Three electrons in a tilted box with two barriers, in one dimension

Three electrons (ħ = m = 1) move in the continuum between hard walls at x = ±2, in the potential v(x) = 4χ[−0.75, −0.25] + 0.1x + χ[0, 1], where χ is 1 on its interval and 0 elsewhere. They have the softened Coulomb repulsion w(r) = 0.5/√(r² + 0.25). E is the lowest doublet, and E′ the lowest quartet.

Bounds, including those on w, one-electron levels and Onsager's cost, are rounded outwards (lower ones down, upper ones up). Tabulated gaps and the percentage recovered come from the printed numbers.

The lowest one-electron levels are:
orbital | free wavenumber | energy to first order in v | certified at least
1 | (1/4)π | 0.308 + 1.254 | 1.300
2 | (1/2)π | 1.234 + 0.750 | 1.769
3 | (3/4)π | 2.776 + 0.420 | 3.319
4 | π | 4.935 + 1.068 | 6.096
Dropping w gives E ≥ 2 × 1.300 + 1.769 = 4.369, and w ≥ w(4) ≥ 0.124 for each of three pairs raises that to 4.741.

Onsager: w is positive definite, so the three electrons with countercharges 1.1, 0.9 and 0.9 at −1.25, 0.25 and 1.25 have energy ≥ 0, self-terms included. In place of their repulsion, v gains 1.1w(|x + 1.25|) + 0.9w(|x − 0.25|) + 0.9w(|x − 1.25|), at a cost of ½(3 + 1.1² + 0.9² + 0.9²)w(0) + 0.81w(1) + 0.99w(1.5) + 0.99w(2.5) ≤ 3.785. The new levels give E ≥ 2 × 2.807 + 3.235 − 3.785 = 5.064, recovering 54% of w's effect (about 1.28).

A preliminary trial state gives E ≤ 5.65. Bazley's inequality w ≥ P[P(w + c)⁻¹P]⁻¹P − c holds for any projection P and shift c > 0. If P keeps the orbital products with energy under the cutoff 5.65 + 3c, all others stay at or above 5.65, and a finite matrix gives the bound. Projected singly, the pairs in the orbitals (1,1,2), even or odd under exchange, would trade means for harmonic means:
pair | number | ⟨w⟩ | 1/⟨1/(w + 0.2)⟩ − 0.2
(1,1) even | 1 | 0.560 | 0.469
(1,2) odd | 1.5 | 0.456 − 0.172 ≈ 0.284 | 0.265
(1,2) even | 0.5 | 0.456 + 0.172 ≈ 0.628 | 0.532
First order is about 4.369 + 0.560 + 1.5 × 0.284 + 0.5 × 0.628 ≈ 5.669. The cutoff 6.25 keeps three doublets and gives 5.580. The best trial state's main configurations in the first eight orbitals have these uncertified weights.
orbitals | energy | in that matrix's lowest state | in the best trial state
(1,1,2) | 2 × 1.300 + 1.769 = 4.369 | 0.9951 | 0.9892
(1,2,3) | 1.300 + 1.769 + 3.319 = 6.388 | left out | 0.0054
(1,2,2) | 1.300 + 2 × 1.769 = 4.838 | 0.0045 | 0.0031
(2,3,3) | 1.769 + 2 × 3.319 = 8.407 | left out | 0.0009
(1,1,3) | 2 × 1.300 + 3.319 = 5.919 | 0.0004 | 0.0004
(1,1,4) | 2 × 1.300 + 6.096 = 8.696 | left out | 0.0004
all others | – | under 0.0005 | 0.0006

Rayleigh–Ritz gives upper bounds, and gaps are relative to w's effect, 1.28.
c | cutoff | states | lower | upper | gap | time
0.2 | 6.25 | 3 | 5.580 | 5.669 | 7.0% | 40 ms
1 | 8.65 | 8 | 5.635 | 5.652 | 1.3% | 40 ms
3 | 14.65 | 28 | 5.6457 | 5.6480 | 0.18% | 30 ms
7 | 26.65 | 93 | 5.64706 | 5.64748 | 0.033% | 40 ms
15 | 50.65 | 284 | 5.64714 | 5.64745 | 0.024% | 80 ms
30 | 95.65 | 804 | 5.64715 | 5.64745 | 0.023% | 0.62 s
At the fixed cutoff 50.65, c = 0.75 gives 5.64708, c = 7.5 gives 5.64714, c = 15 gives 5.64714 and c = 16.5 gives only the omitted states' 50.65 − 3 × 16.5 = 1.15. Altogether 5.64715 ≤ E ≤ 5.64745. Even without w, the enclosures of the orbital energies would leave a gap of 0.00032.

The same method encloses the other state.
state | bound without w | main orbitals and weight | lower | upper | minus E
lowest quartet | 6.388 | (1,2,3), over 99% | 7.44121 | 7.44155 | [1.79376, 1.79440]

Other repulsions give:
w | E | E′ − E
0.05/√(r² + 0.25) | [4.49997, 4.50030] | [1.99447, 1.99515]
0.125/√(r² + 0.25) | [4.69373, 4.69406] | [1.95921, 1.95989]
0.25/√(r² + 0.25) | [5.01429, 5.01460] | [1.90214, 1.90280]
0.75/√(r² + 0.25) | [6.27008, 6.27038] | [1.69211, 1.69275]